How heavy a positive particle must be to bind to (t, μ⁻)

Particle 1 is t with mass 26.58, and particle 3 is μ⁻ with mass 1, in units of the muon's mass. Particle 2 has particle 1's charge and a mass m ≤ 26.58. All are nonrelativistic point charges in continuous space, and with ħ = e = 1,
H = p₁²/53.16 + p₂²/(2m) + p₃²/2 − 1/r₁ − 1/r₂ + 1/r₁₂,
where r₁ and r₂ are measured from particle 3 and p₃ = −p₁ − p₂. H has a level below the 1s energy of (t, μ⁻) exactly when m exceeds a critical mass m*. Enclose m*.

Bounds are rounded outwards (lower ones down, upper ones up), with the k from which M ≥ 0 rounded up and each k at which ⟨M⟩ = 0 down. The bounds on m* and their gap come from the printed numbers.

Scaling. The pair's reduced mass is 0.963742. In its Bohr units, with k = 0.963742/m, binding means that M = 0.036258p₁²/2 + k p₂²/2 + 0.963742p₃²/2 − 1/r₁ − 1/r₂ + 1/r₁₂ + ½ has a negative level.

No binding. M is linear in the inverse masses, so it is 0.036258 times a system with particle 3 fixed plus 0.963742 times one with particle 1 fixed, and k can be shared out between them. In the first, Cauchy–Schwarz gives 1/r₁₂ ≥ Π/d(r₂), where Π projects on particle 1's 1s state, in which r₁₂ has the mean d(r) = r + 1/r − (1/r + ½)exp(−2r). The zero-energy solution in 1/d − 1/r has no node at k = 1.58, and outside Π the energy is at least ⅜ − 1/3.16 > 0. In the second, particle 3's energy is at least the certified H₂⁺ curve, in which the zero-energy solution has no node at k = 1.39. So M ≥ 0 from k = 0.036258 × 1.58 + 0.963742 × 1.39 ≤ 1.397 on, and m* ≥ 0.689.

Binding. A trial function has ⟨M⟩ < 0 for every k below the one at which ⟨M⟩ vanishes, and the largest such k is a generalized eigenvalue. That proves binding only if k ≥ 0.036258, since for m > 26.58 the pair (2, 3) would set the threshold. The functions are
ψ = P(Ω) exp(−r₁ − 0.63r₁₂) + P(Ω) exp(−0.7r₂ − 0.96r₁₂) + P(Ω − 1) exp(−r₁ − 0.031r₁₂),
where each P(n) is any polynomial of degree n in r₁, r₂, r₁₂ (absent for n < 0).
Ω | terms | ⟨M⟩ = 0 at k | m* ≤ | ⟨r₁⟩ | ⟨r₂⟩ | seconds
0 | 2 | −0.7216 | none | 2.75 | 2.14 | 0.01
1 | 9 | 0.2344 | 4.112 | 1.50 | 46.7 | 0.02
2 | 24 | 0.4191 | 2.300 | 1.51 | 35.2 | 0.03
3 | 50 | 0.4484 | 2.150 | 1.51 | 76.0 | 0.09
4 | 90 | 0.4518 | 2.134 | 1.51 | 77.6 | 0.3
5 | 147 | 0.4538 | 2.124 | 1.50 | 103 | 0.8
6 | 224 | 0.4541 | 2.123 | 1.50 | 116 | 2
7 | 324 | 0.4546 | 2.120 | 1.50 | 135 | 5
The mean distances are the trial function's. At Ω = 5, leaving out exp(−0.7r₂ − 0.96r₁₂) gives k = 0.4520 and leaving out exp(−r₁ − 0.031r₁₂) gives k = 0.4035.

So 0.689 ≤ m* ≤ 2.120, a gap of 68% of the upper end. For some real particles:
particle 2 | m | k | verdict
e⁺ | 0.004836 | 199 | doesn't bind
μ⁺ | 1 | 0.964 | undecided
π⁺ | 1.321 | 0.730 | undecided
K⁺ | 4.672 | 0.206 | binds
p | 8.88 | 0.109 | binds
τ⁺ | 16.82 | 0.0573 | binds
d | 17.75 | 0.0543 | binds
t | 26.58 | 0.0363 | binds